Rabi model: bounds on ⟨σz⟩

A doublet (σz = ±1, σ₊ = σ₋† = |↑⟩⟨↓|) couples to an untruncated oscillator a. In units of a's quantum,
H = a†a + 2.5σz + 0.6(a + a†)(σ₊ + σ₋).
Enclose ⟨σz⟩ in the lowest of the states that H connects to |0,↓⟩ (no quanta).

Bounds are rounded outwards (lower ones down, upper ones up), and pivots are rounded down. Widths come from the printed numbers.

aσ₊ annihilates |0,↓⟩, and a†σ₊ and a†σ₋ alternately generate |0,↓⟩, |1,↑⟩, |2,↓⟩, |3,↑⟩, |4,↓⟩, …. In this chain d(n) = ⟨n|H|n⟩ and β(n) = ⟨n−1|H|n⟩², counting sites from 0.
|2j,↓⟩: d(2j) = 2j − 2.5, β(2j) = 0.36(2j).
|2j+1,↑⟩: d(2j+1) = (2j+1) + 2.5 = 2j + 3.5, β(2j+1) = 0.36(2j+1).
Thus d = −2.5, 3.5, −0.5, 5.5, 1.5, 7.5, 3.5, 9.5, … and β = 0, 0.36, 0.72, 1.08, 1.44, 1.8, 2.16, 2.52, ….

The lowest state is a trial state for H + εσz, whose lowest level therefore obeys E(ε) ≤ E(0) + ε⟨σz⟩. So E(0) is needed from above, and E(±ε) from below. The state ψ = (200, −21, 9, −1) has Σψ² = 40523 and Σdψ² = −100000 + 1543.5 − 40.5 + 5.5 = −98491.5, and the links subtract 2(4200√0.36 + 189√0.72 + 9√1.08) ≥ 5379.4, so ⟨H⟩ ≤ (−98491.5 − 5379.4)/40523 ≤ −2.5632. Its own value of σz, (−40000 + 441 − 81 + 1)/40523 ≈ −0.978, is no bound.

For ε = 0.05, d(2j) = 2j − 2.55 and d(2j+1) = 2j + 3.55. For any weight q > 0, a link can lower the energy by at most qψ(n)² + (β/q)ψ(n−1)², by a completed square. So H ≥ diag R, with R(n) = d(n) − q(n) − β(n+1)/q(n+1) and q(0) = 0. The weights q(2j) = 0.8(2j) and q(2j+1) = 0.8(2j+1) give
R(2j) = 2j − 2.55 − 0.8(2j) − 0.45 = 0.4j − 3,
R(2j+1) = 2j + 3.55 − 0.8(2j+1) − 0.45 = 0.4j + 2.3.
Beyond site 3, R(n) ≥ R(4) = −2.2 ≥ x = −2.6124, so there the pivots of H − x, eliminated inwards by p(n) = d(n) − x − β(n+1)/p(n+1), are at least q(n). From q(4) = 3.2, rounding down:
p(3): 8.1624 − 1.44/3.2 → 7.7124
p(2): 2.0624 − 1.08/7.7124 → 1.9223
p(1): 6.1624 − 0.72/1.9223 → 5.7878
p(0): 0.0624 − 0.36/5.7878 → 0.0002
All are positive, so E(0.05) ≥ −2.6124.

For ε = −0.05, d(2j) = 2j − 2.45 and d(2j+1) = 2j + 3.45. The same q gives R(2j) = 0.4j − 2.9 and R(2j+1) = 0.4j + 2.2. Beyond site 3, R(n) ≥ R(4) = −2.1 ≥ x = −2.5146, and from q(4) = 3.2:
p(3): 7.9646 − 1.44/3.2 → 7.5146
p(2): 2.0646 − 1.08/7.5146 → 1.9208
p(1): 5.9646 − 0.72/1.9208 → 5.5897
p(0): 0.0646 − 0.36/5.5897 → 0.0001
So E(−0.05) ≥ −2.5146.

Hence ⟨σz⟩ ≥ (−2.6124 + 2.5632)/0.05 = −0.984 and ⟨σz⟩ ≤ (−2.5632 + 2.5146)/0.05 = −0.972. With more digits in the energies:
last site kept | ε | lower | upper | width/range of σz
1 | ±0.1 | −1.026 | −0.929 | 0.049
1 | ±0.01 | −1.45 | −0.50 | 0.48
1 | ±0.001 | −5.69 | 3.74 | 4.7
3 | ±0.1 | −0.9789 | −0.9770 | 9.5e-4
3 | ±0.01 | −0.9798 | −0.9761 | 0.0019
3 | ±0.001 | −0.995 | −0.961 | 0.017
7 | ±0.1 | −0.9788 | −0.9771 | 8.5e-4
7 | ±0.01 | −0.97805 | −0.97789 | 8.0e-5
7 | ±0.001 | −0.977975 | −0.977959 | 8.0e-6

The curvature −E″(0) ≈ 0.015 adds about 0.015|ε| to the width at small ε, while errors in the energies are divided by |ε|. From the row with last site 7 and ε = ±0.001, −0.977975 ≤ ⟨σz⟩ ≤ −0.977959.